Choosing moments to bound the energy of sesquifulvalene in the Hubbard model

The molecule is C₁₂H₁₀, with the SMILES C1=CC=CC(=C2C=CC=C2)C=C1. Its 12 carbons, numbered in that order, have one π orbital each, and the 13 bonds are 1–2–…–10, 11–12, 1–12, 5–11 and 6–10. The Hamiltonian is H = −t Σ hᵢⱼ + U Σ nᵢ↑nᵢ↓, where hᵢⱼ = Σσ (c†ᵢσ cⱼσ + h.c.) hops along a bond. Here t = 1 and U = 1.5, so energies are in units of t.

E₀ is the lowest energy of this finite lattice model with 12 π electrons. Which of 10 families of constraints raise a lower bound on it most?

Bounds are rounded outwards (lower ones down, upper ones up), and in the table of candidates, shares between 1.5% and 2% are rounded down. Unless stated otherwise, gaps and percentages come from the printed numbers.

The Hückel levels are −2.284, −1.893, −1.354, −1.247, −0.618, −0.570, 0.445, 0.473, 1.465, 1.618, 1.802 and 2.162, so 12 free electrons close a shell below a gap of 1.015, at a total of −15.93. With the interaction, the best determinant found gives E₀ ≤ −11.35256, and a Lanczos vector of spin 0 over 853,776 determinants gives E₀ ≤ −11.76717. Their difference, 0.41461, serves as the correlation energy.

A ground state makes the matrix ⟨A†B⟩ positive semidefinite for A, B in any list of operators, and has ⟨A†(Σnᵢ − 12)⟩ = 0, so the least ⟨H⟩ under these conditions is a lower bound. The first list has 1, cᵢσ, nᵢ, nᵢ↑nᵢ↓, cᵢ↑cᵢ↓, the spins Sᵢ and their adjoints. Averaging over spin rotations and the four permutations of the atoms that preserve H leaves 219 unknown moments, and the bound is −15.36639. No state has the optimal moments found. They make atom 5 empty, single and double with probabilities p₀ = 0.000, p₁ = 1.000 and p₂ = 0.000, for which Cauchy–Schwarz limits √(⟨h₄₅⟩² + ⟨h₅₆⟩² + ⟨h₅,₁₁⟩²) to √(8p₁)(√p₀ + √p₂) = 0.00, yet they have √(0.935² + 1.268² + 0.935²) = 1.83.

At atom 5 the equations of motion are
  [c₅↑, H] = −c₄↑ − c₆↑ − c₁₁↑ + 1.5n₅↓c₅↑,
  [n₅↓c₅↑, H] = 1.5n₅↓c₅↑ − (n₅↓c₄↑ − S⁻₅c₄↓ + c†₄↓c₅↑c₅↓) − (n₅↓c₆↑ − S⁻₅c₆↓ + c†₆↓c₅↑c₅↓) − (n₅↓c₁₁↑ − S⁻₅c₁₁↓ + c†₁₁↓c₅↑c₅↓).
They suggest some of these 10 candidates, each taken together with adjoints, spin-rotated images and i ↔ j:
- Hubbard operators: nᵢ↓cᵢ↑ on the 12 atoms
- spin-flip hops: c†ᵢ↑cⱼ↓ on the 13 bonds
- singlet pairs: cᵢ↑cⱼ↓ − cᵢ↓cⱼ↑ on the 13 bonds
- spin-dressed electrons: Sᶻᵢcⱼ↑ + S⁻ᵢcⱼ↓ on the 13 bonds
- charge-dressed electrons: nᵢcⱼ↑ on the 13 bonds
- electron triples: cᵢ↑cᵢ↓cⱼ↑ on the 13 bonds
- assisted hops: Σσ (nᵢ,−σ − ½)c†ᵢσ cⱼσ on the 13 bonds
- distant spin dressings: Sᶻᵢcₖ↑ + S⁻ᵢcₖ↓ on the 16 pairs i, k two bonds apart
- two-site density matrices: ρ ⪰ 0 on the 13 bonds
- three-site density matrices: ρ ⪰ 0 on the 16 connected triples

Each round tries every candidate left. The table gives the share of the remaining gap that it closes, and the best is kept. A row ends when its family is kept. We stop after six rounds. Figures for sets whose bounds aren't printed use unrounded values.

candidate | round 1 | round 2 | round 3 | round 4 | round 5 | round 6
Hubbard operators | 89%
spin-flip hops | 0.2% | 0% | 1% | 0.2% | 0.2% | 0.2%
singlet pairs | 39% | 0% | 0% | 0% | 0% | 2%
spin-dressed electrons | 0% | 57%
charge-dressed electrons | 49% | 18% | 9% | 15%
electron triples | 0% | 0% | 0% | 0% | 0% | 0%
assisted hops | 39% | 0% | <0.1% | 1% | <0.1% | 0%
distant spin dressings | 0% | 47% | 55%
two-site density matrices | 31% | 0% | 0.1% | 1.6% | 0% | 0%
three-site density matrices | 65% | 24% | 12% | 12% | 16%

round | added | moments | largest block | seconds for the kept set | E₀ ≥ | gap/correlation energy
1 | Hubbard operators | 304 | 14 | 0.1 | −12.16787 | 97%
2 | spin-dressed electrons | 625 | 28 | 0.5 | −11.94146 | 42%
3 | distant spin dressings | 1259 | 44 | 2.7 | −11.84550 | 19%
4 | charge-dressed electrons | 1959 | 58 | 8.3 | −11.83395 | 16%
5 | three-site density matrices | 2314 | 58 | 14 | −11.82319 | 14%
6 | singlet pairs | 2381 | 58 | 14 | −11.82202 | 13%

The spin-dressed electrons work together with the Hubbard operators: they raise the bound by under 0.001 in round 1, but by 0.22641 in round 2. Once the Hubbard operators are in, the gain from three-site density matrices falls from 2.325 to 0.098. Leaving one family out of the final set multiplies its gap by 3.5 (Hubbard operators), 2.2 (spin-dressed electrons), 2.3 (distant spin dressings), 1.18 (charge-dressed electrons), 1.22 (three-site density matrices) and 1.02 (singlet pairs).

Here are some uncertified moments of the optima found, beside the symmetry-averaged trial state's. Spin correlations are left out where the energy needn't fix them yet.

moment | round 1 | round 2 | round 6 | trial state
⟨n₁⟩ | 0.944 | 0.916 | 0.909 | 0.903
⟨n₃⟩ | 0.943 | 0.915 | 0.908 | 0.901
⟨n₄⟩ | 0.950 | 0.918 | 0.909 | 0.904
⟨n₅⟩ | 0.934 | 0.910 | 0.900 | 0.892
⟨n₆⟩ | 1.083 | 1.107 | 1.121 | 1.133
⟨n₇⟩ | 1.076 | 1.124 | 1.135 | 1.142
⟨n₈⟩ | 1.079 | 1.118 | 1.128 | 1.137
⟨n₁↑n₁↓⟩ | 0.137 | 0.145 | 0.151 | 0.155
⟨n₃↑n₃↓⟩ | 0.141 | 0.146 | 0.151 | 0.155
⟨n₄↑n₄↓⟩ | 0.133 | 0.141 | 0.148 | 0.154
⟨n₅↑n₅↓⟩ | 0.147 | 0.156 | 0.161 | 0.163
⟨n₆↑n₆↓⟩ | 0.217 | 0.254 | 0.273 | 0.286
⟨n₇↑n₇↓⟩ | 0.195 | 0.250 | 0.269 | 0.279
⟨n₈↑n₈↓⟩ | 0.207 | 0.251 | 0.267 | 0.277
⟨h₁₂⟩ | 1.263 | 1.308 | 1.331 | 1.339
⟨h₁,₁₂⟩ | 1.181 | 1.163 | 1.149 | 1.151
⟨h₃₄⟩ | 1.297 | 1.340 | 1.357 | 1.368
⟨h₄₅⟩ | 1.065 | 1.052 | 1.049 | 1.055
⟨h₅₆⟩ | 0.934 | 0.994 | 1.007 | 0.993
⟨h₆₇⟩ | 1.055 | 1.042 | 1.044 | 1.054
⟨h₇₈⟩ | 1.302 | 1.366 | 1.386 | 1.390
⟨S₁·S₂⟩ | – | −0.248 | −0.242 | −0.233
⟨S₁·S₁₂⟩ | – | −0.196 | −0.178 | −0.167
⟨S₃·S₄⟩ | – | −0.259 | −0.251 | −0.243
⟨S₄·S₅⟩ | – | −0.158 | −0.141 | −0.135
⟨S₅·S₆⟩ | – | −0.139 | −0.127 | −0.118
⟨S₆·S₇⟩ | – | −0.152 | −0.134 | −0.131

With the multipliers checked in interval arithmetic, the families kept give −11.82202 ≤ E₀ ≤ −11.76717. For other values of U, here is the bracket with the first list and Hubbard operators, and the share of it that one more family closes.

U | 1 | 2 | 4 | 8 | 16
E₀ ≤ | −13.060 | −10.574 | −7.049 | −3.999 | −2.080
E₀ ≥ | −13.244 | −11.246 | −8.548 | −5.527 | −3.094
spin-flip hops | 0% | 0% | 0% | 0% | 0%
singlet pairs | 0% | 0% | 0% | 0% | 0%
spin-dressed electrons | 55% | 56% | 52% | 55% | 61%
charge-dressed electrons | 24% | 13% | 13% | 16% | 14%
electron triples | 0% | 0% | 0% | 0% | 0%
assisted hops | 0% | 0% | 0% | 0% | 0%
distant spin dressings | 50% | 41% | 26% | 18% | 10%
two-site density matrices | 0% | 0% | 0% | 0% | 0%
three-site density matrices | 25% | 23% | 23% | 33% | 44%